The order of the levels of the smeared Cornell potential for bottom–charm mesons

In the continuum in three dimensions, H = −0.4∇² + V(r), in GeV and GeV⁻¹, for a reduced mass of 1.25, with V(r) = −0.6 erf(0.5r)/r + 0.18r. A level's label starts with its number of radial nodes plus one. In what order do the lowest levels come, and how short a proof does each step have?

Bounds are rounded outwards (lower ones down, upper ones up), and each staircase's heights away from the curve that it bounds, sometimes with an extra margin. Gaps between levels come from the printed numbers.

At a fixed energy ε, the reduced radial function obeys w″ = Qw, with Q = ℓ(ℓ + 1)/r² + 2.5(V − ε). By Sturm's theorem its zeros count the sector's levels below ε, and raising Q can only remove zeros. So a staircase above Q can prove that one level is below ε, and a staircase below Q that the next is above. The table lists consecutive levels from a validated integration, with the running number of states, not counting spin. It then gives the uncertified kinetic energy, the gap to the next level, between the middles of their intervals and relative to the lower one's kinetic energy, a separating ε, and the fewest steps found for the two staircases, with at most 60 each and round radii.

level | E between | states | ⟨T⟩ | gap | ε | steps
1s | 0.2923 and 0.2924 | 1 | 0.219 | 131% | 0.4 | 6 + 2
1p | 0.5795 and 0.5796 | 4 | 0.310 | 63% | 0.68 | 9 + 7
2s | 0.7751 and 0.7752 | 5 | 0.361 | 13% | 0.8 | 30 + 18
1d | 0.8237 and 0.8238 | 10 | 0.381 | 42% | 0.9 | 10 + 9
2p | 0.9848 and 0.9849 | 13 | 0.422 | 13% | 1.02 | 30 + 20
1f | 1.0389 and 1.0390 | 20 | 0.442 | 24% | 1.09 | 12 + 14
3s | 1.1465 and 1.1466 | 21 | 0.468 | 6.9% | – | none found
2d | 1.1789 and 1.1790 | 26 | 0.480 | 11% | 1.21 | 32 + 14
1g | 1.2331 and 1.2332 | 35 | 0.496 | – | – | –

Two of these pairs of staircases are written out below. On a step of height ±k², let a be k times its length. Then y = w′/w becomes k(y + k tanh a)/(k + y tanh a) for +k², and k(y − k tan a)/(k + y tan a) for −k². w starts at zero, and the last step adds a zero if it's entered with y < −k. A wall is an infinitely high step, which starts w at zero or ends the count. Each row gives the radius where a step ends, its height (proved in interval arithmetic), a, the new y and the zeros so far. The proof itself uses unrounded a and y.

For 1d < 0.9, Q = 6/r² − 2.25 + 0.45r − 1.5 erf(0.5r)/r, and a staircase above Q must give at least one zero:
r | height | a | y | zeros
0.88 | wall | – | ∞ | 0
1.4 | 5.1 | 1.174 | 2.735 | 0
1.8 | 0.716 | 0.3385 | 1.466 | 0
2.25 | −0.252 | 0.2259 | 0.8082 | 0
3.4 | −0.634 | 0.9157 | −0.09831 | 0
4 | −0.448 | 0.4016 | −0.4080 | 0
4.6 | −0.222 | 0.2827 | −0.7280 | 0
5.4 | 0.109 | 0.2641 | −1.492 | 0
7.8 | 1.167 | 2.593 | 1.159 | 1
∞ | wall | – | – | 1

For 2p > 0.9, Q = 2/r² − 2.25 + 0.45r − 1.5 erf(0.5r)/r, and a staircase below Q must give at most one zero:
r | height | a | y | zeros
0.64 | 2.1 | 0.9274 | 1.987 | 0
1.05 | −0.74 | 0.3527 | 0.9027 | 0
3.4 | −1.49 | 2.869 | 1.570 | 1
4 | −0.99 | 0.5970 | 0.4311 | 1
4.5 | −0.7 | 0.4183 | 0.04809 | 1
5.1 | −0.46 | 0.4069 | −0.2370 | 1
5.8 | −0.18 | 0.2970 | −0.4425 | 1
7.5 | 0.16 | 0.6800 | −0.5954 | 1
∞ | 0.96 | – | k ≈ 0.9798 | 1

For 1f < 1.09, Q = 12/r² − 2.725 + 0.45r − 1.5 erf(0.5r)/r, and a staircase above Q must give at least one zero:
r | height | a | y | zeros
1.25 | wall | – | ∞ | 0
1.8 | 4.77 | 1.201 | 2.619 | 0
2.2 | 1.125 | 0.4243 | 1.530 | 0
2.55 | 0.145 | 0.1333 | 1.032 | 0
2.95 | −0.278 | 0.2109 | 0.6475 | 0
4.2 | −0.508 | 0.8909 | −0.1103 | 0
4.7 | −0.385 | 0.3102 | −0.3279 | 0
5.2 | −0.229 | 0.2393 | −0.5338 | 0
5.8 | −0.016 | 0.07589 | −0.8003 | 0
6.6 | 0.294 | 0.4338 | −1.457 | 0
9 | 1.307 | 2.744 | 1.224 | 1
∞ | wall | – | – | 1

For 3s > 1.09, Q = −2.725 + 0.45r − 1.5 erf(0.5r)/r, and a staircase below Q must give at most two zeros:
r | height | a | y | zeros
0.67 | −3.58 | 1.268 | 0.5917 | 0
2 | −3.24 | 2.394 | 3.251 | 1
2.5 | −2.46 | 0.7842 | 0.5497 | 1
2.9 | −2.16 | 0.5879 | −0.3440 | 1
4.1 | −1.92 | 1.663 | 3.976 | 2
4.6 | −1.25 | 0.5590 | 1.016 | 2
5 | −0.99 | 0.3980 | 0.4182 | 2
5.4 | −0.78 | 0.3533 | 0.07880 | 2
5.7 | −0.58 | 0.2285 | −0.09599 | 2
6 | −0.43 | 0.1967 | −0.2335 | 2
6.4 | −0.28 | 0.2117 | −0.3836 | 2
6.9 | −0.08 | 0.1414 | −0.5252 | 2
7.7 | 0.16 | 0.3200 | −0.6763 | 2
∞ | 0.54 | – | k ≈ 0.7348 | 2